The order of the levels of the log-cosh potential

In the continuum in three dimensions, H = −∇² + V(r) (ħ = 1, mass ½), with V(r) = 20 ln(cosh(r)). A level's label starts with its number of radial nodes plus one. In what order do the lowest levels come, and how short a proof does each step have?

Bounds are rounded outwards (lower ones down, upper ones up), and each staircase's heights away from the curve that it bounds, sometimes with an extra margin. Gaps between levels come from the printed numbers.

At a fixed energy ε, the reduced radial function obeys w″ = Qw, with Q = ℓ(ℓ + 1)/r² + (V − ε). By Sturm's theorem its zeros count the sector's levels below ε, and raising Q can only remove zeros. So a staircase above Q can prove that one level is below ε, and a staircase below Q that the next is above. The table lists consecutive levels from a validated integration, with the running number of states, not counting spin. It then gives the uncertified kinetic energy, the gap to the next level, between the middles of their intervals and relative to the lower one's kinetic energy, a separating ε, and the fewest steps found for the two staircases, with at most 60 each and round radii.

level | E between | states | ⟨T⟩ | gap | ε | steps
1s | 8.939 and 8.940 | 1 | 4.23 | 133% | 12 | 4 + 3
1p | 14.570 and 14.571 | 4 | 6.75 | 75% | 17 | 8 + 5
2s | 19.635 and 19.636 | 5 | 8.81 | 3.7% | – | none found
1d | 19.963 and 19.964 | 10 | 9.08 | 52% | 22 | 9 + 7
2p | 24.654 and 24.655 | 13 | 10.9 | 4.5% | – | none found
1f | 25.141 and 25.142 | 20 | 11.2 | 37% | 27 | 10 + 7
3s | 29.246 and 29.247 | 21 | 12.6 | 2.1% | – | none found
2d | 29.515 and 29.516 | 26 | 12.8 | 4.7% | – | none found
1g | 30.121 and 30.122 | 35 | 13.2 | – | – | –

Three of these pairs of staircases are written out below. On a step of height ±k², let a be k times its length. Then y = w′/w becomes k(y + k tanh a)/(k + y tanh a) for +k², and k(y − k tan a)/(k + y tan a) for −k². w starts at zero, and the last step adds a zero if it's entered with y < −k. A wall is an infinitely high step, which starts w at zero or ends the count. Each row gives the radius where a step ends, its height (proved in interval arithmetic), a, the new y and the zeros so far. The proof itself uses unrounded a and y.

For 1p < 17, Q = 2/r² − 17 + 20 ln(cosh(r)), and a staircase above Q must give at least one zero:
r | height | a | y | zeros
0.19 | wall | – | ∞ | 0
0.35 | 38.77 | 0.9962 | 8.193 | 0
0.51 | 0.53 | 0.1165 | 3.591 | 0
0.96 | −6.75 | 1.169 | −0.5937 | 0
1.15 | −4.43 | 0.3999 | −1.684 | 0
1.4 | −0.66 | 0.2031 | −3.231 | 0
1.9 | 8.14 | 1.427 | 77.70 | 1
∞ | wall | – | – | 1

For 2s > 17, Q = 20 ln(cosh(r)) − 17, and a staircase below Q must give at most one zero:
r | height | a | y | zeros
0.95 | −17.1 | 3.928 | 4.123 | 1
1.2 | −9.1 | 0.7542 | 0.5645 | 1
1.4 | −5.2 | 0.4561 | −0.4941 | 1
1.65 | −1.7 | 0.3260 | −1.072 | 1
∞ | 2.8 | – | k ≈ 1.673 | 1

For 1d < 22, Q = 6/r² − 22 + 20 ln(cosh(r)), and a staircase above Q must give at least one zero:
r | height | a | y | zeros
0.3 | wall | – | ∞ | 0
0.47 | 45.56 | 1.147 | 8.263 | 0
0.61 | 7.3 | 0.3783 | 4.390 | 0
0.74 | −2.36 | 0.1997 | 2.584 | 0
1.2 | −5.95 | 1.122 | −0.7755 | 0
1.4 | −3.62 | 0.3805 | −1.836 | 0
1.65 | 0.07 | 0.06614 | −3.357 | 0
2.15 | 8.71 | 1.476 | 28.51 | 1
∞ | wall | – | – | 1

For 2p > 22, Q = 2/r² − 22 + 20 ln(cosh(r)), and a staircase below Q must give at most one zero:
r | height | a | y | zeros
0.245 | 11.9 | 0.8452 | 5.010 | 0
0.39 | −7.4 | 0.3944 | 2.195 | 0
1.2 | −13.4 | 2.965 | 3.189 | 1
1.4 | −8.8 | 0.5933 | 0.6891 | 1
1.6 | −5.7 | 0.4775 | −0.4753 | 1
1.9 | −2.3 | 0.4550 | −1.438 | 1
∞ | 3.1 | – | k ≈ 1.761 | 1

For 1f < 27, Q = 12/r² − 27 + 20 ln(cosh(r)), and a staircase above Q must give at least one zero:
r | height | a | y | zeros
0.45 | wall | – | ∞ | 0
0.66 | 34.22 | 1.228 | 6.946 | 0
0.82 | 4.63 | 0.3443 | 3.701 | 0
0.97 | −3.07 | 0.2628 | 2.059 | 0
1.35 | −5.97 | 0.9285 | −0.5674 | 0
1.5 | −4.55 | 0.3200 | −1.397 | 0
1.7 | −2.05 | 0.2864 | −2.552 | 0
1.95 | 1.7 | 0.3260 | −5.583 | 0
2.6 | 13.03 | 2.346 | 3.932 | 1
∞ | wall | – | – | 1

For 3s > 27, Q = 20 ln(cosh(r)) − 27, and a staircase below Q must give at most two zeros:
r | height | a | y | zeros
0.8 | −27.1 | 4.165 | 3.176 | 1
1.4 | −21.2 | 2.763 | 6.906 | 2
1.6 | −11.7 | 0.6841 | 1.556 | 2
1.75 | −8.1 | 0.4269 | 0.2091 | 2
1.95 | −5.3 | 0.4604 | −0.8926 | 2
2.25 | −1.5 | 0.3674 | −1.896 | 2
∞ | 4.3 | – | k ≈ 2.074 | 2